Moment hierarchy for the transverse-field Ising antiferromagnet on the J₁–J₂ honeycomb lattice, J = (1, 0.5), h = 1.5

Spins 1/2 with Pauli matrices X, Y, Z sit on the infinite J₁–J₂ honeycomb lattice. Its 2D cell has two sites (A1, A2), and A2(−1,0) is A2 shifted by (−1,0) cells. Each cell's nine bonds form two symmetry classes:
class 1, J₁ = 1: A1–A2, A1–A2(−1,0), A1–A2(0,−1) (first neighbours, making a connected net)
class 2, J₂ = 0.5: A1–A1(1,0), A1–A1(0,1), A1–A1(1,−1), A2–A2(1,0), A2–A2(0,1), A2–A2(1,−1) (second neighbours, making separate nets)
H = Σ J ZᵢZⱼ − h Σ Xᵢ counts each bond once, with h = 1.5. Bound the ground-state energy per site, e.

Bounds and proved ranges are rounded outwards (lower ends down, upper ends up), and a tiny safety margin can shift even round values. Gaps and percentages come from the printed numbers.

Let z₁, z₂ be the means of ⟨ZZ⟩ over each class and x that of ⟨X⟩ over the sites. Then e = 1.5 z₁ + 1.5 z₂ − 1.5 x. A site's X term anticommutes with its half of its bonds, of norm 3. Their squares add, so e ≥ −√(1.5² + 3²) ≥ −3.3542.

Any state bounds e from above. These repeat a unit along the given cell vectors, perhaps with commuting or disjoint gates on top, so that interval arithmetic can evaluate them on the infinite lattice.
optimized unit | repeated by | e ≤
four unentangled spins | (1,0) (1,−2) | −1.5625 + 10⁻⁶
four spins with 18 commuting gates exp(−iθSᶻSᶻ), one a bond, in local axes | (1,0) (1,−2) | −1.7067
one 16-site cluster | (3,−2) (1,2) | −1.6845
one 16-site cluster joined by three 4-site gates | (3,−2) (1,2) | −1.7210

The matrix ⟨P†Q⟩ over any list of operators is positive semidefinite in every state. A ground state averaged over symmetries keeps its energy, so entries can be equated under translations and 12 point operations, and many vanish or coincide by spin symmetries and time reversal. Optimizing over the remaining entries, or moments, is a semidefinite program, whose dual certificate is verified in interval arithmetic. The list is centred on A1, with 1 included, and reach is the sum of an operator's sites' distances from the centre, in bonds. For example, with A1, A2, A1(1,0), A2(−1,0) as sites 0 to 3, the matrix's real part includes
P \ Q | Z₀ | Z₁ | Z₂ | Z₃ | iY₀
Z₀ | 1 | z₁ | z₂ | z₁ | x
Z₁ | z₁ | 1 | z₁ | z₂ | 0
Z₂ | z₂ | z₁ | 1 | ⟨Z₂Z₃⟩ | 0
Z₃ | z₁ | z₂ | ⟨Z₂Z₃⟩ | 1 | 0
iY₀ | x | 0 | 0 | 0 | 1

rung | operators added (how many) | moments | e ≥ | relative gap to −1.7210 | uncertified z₁, z₂, x | seconds
1 | X, Y, Z to reach 1 (30); H's own bond strings to reach 1 (9) | 30 | −1.8084 | 5.1% | −0.21, −0.16, 0.84 | <0.1
2 | X, Y, Z to reach 3 (192); H's own bond strings to reach 4 (102) | 376 | −1.7612 | 2.3% | −0.21, −0.11, 0.85 | 0.4
3 | other Pauli strings on bonds to reach 2 (192) | 1344 | −1.7450 | 1.4% | −0.19, −0.10, 0.87 | 2
4 | X, Y, Z to reach 4 (327); other Pauli strings on bonds to reach 3 (528) | 3011 | −1.7430 | 1.3% | −0.19, −0.10, 0.88 | 25

Starting from rung 3's −1.7450, each group of operators is either dropped or extended by one shell, and the extensions' gains were used to choose rung 4:
operators | e ≥ if dropped | next reach (how many) | moments | e ≥ if extended
X, Y, Z | −1.7799 | 4 (327) | 1712 | −1.7446
H's own bond strings | −1.7451 | 5 (177) | 1642 | −1.7450
other Pauli strings on bonds | −1.7612 | 3 (528) | 2613 | −1.7433
Dropping X, Y, Z costs most, 0.0349 or 145% of that rung's gap. Of the extensions that were run, that of other Pauli strings on bonds gains most, 0.0017 or 7.1% of that rung's gap.

Rung 4 raises the −3.3542 found by hand to −1.7430, with a separate certificate that isn't printed. So −1.7430 ≤ e ≤ −1.7210, which is 0.1585 to 0.1805 below the unentangled state's −1.5625. Diagonalizing 16 sites with periods (3,−2) (1,2) gives an uncertified −1.7421. Minimizing and maximizing a mean under rung 3 and e ≤ −1.7210 bounds it too.
symmetry-averaged mean | rung 4, uncertified | best trial state | proved range
z₁ | −0.185 | −0.185 | −0.261 to −0.112
z₂ | −0.099 | −0.062 | −0.177 to −0.027
x | 0.878 | 0.900 | 0.770 to 0.944
ZZ on A1–A2(1,−1) (2 steps) | 0.130 | not run | 0.014 to 0.303
ZZ on A1–A2(1,0) (2 steps) | 0.040 | not run | −0.055 to 0.135
ZZ on A1–A2(2,−1) (3 steps) | −0.042 | not run | −0.143 to 0.051
ZZ on A1–A2(1,1) (3 steps) | −0.031 | not run | not run
ZZ on A1–A2(−2,−2) (4 steps) | 0.011 | not run | not run

At other values of h, rung 3 and a state with commuting gates, its repeating unit and angles chosen afresh for each row, give these bounds, beside the rung's uncertified means:
h | e ≥ | e ≤ | relative gap | z₁ | z₂ | x | ZZ on A1–A2(1,−1)
0 | −1.0001 | −0.9999 | 0.020% | −0.33 | −0.33 | 0.00 | 0.54
0.5 | −1.0723 | −1.0640 | 0.78% | −0.31 | −0.30 | 0.32 | 0.47
1 | −1.3383 | −1.2773 | 4.8% | −0.24 | −0.17 | 0.72 | 0.27
2 | −2.1964 | −2.1746 | 1.0% | −0.15 | −0.08 | 0.92 | 0.09
2.5 | −2.6651 | −2.6512 | 0.52% | −0.13 | −0.06 | 0.95 | 0.06
3.5 | −3.6261 | −3.6193 | 0.19% | −0.10 | −0.05 | 0.97 | 0.04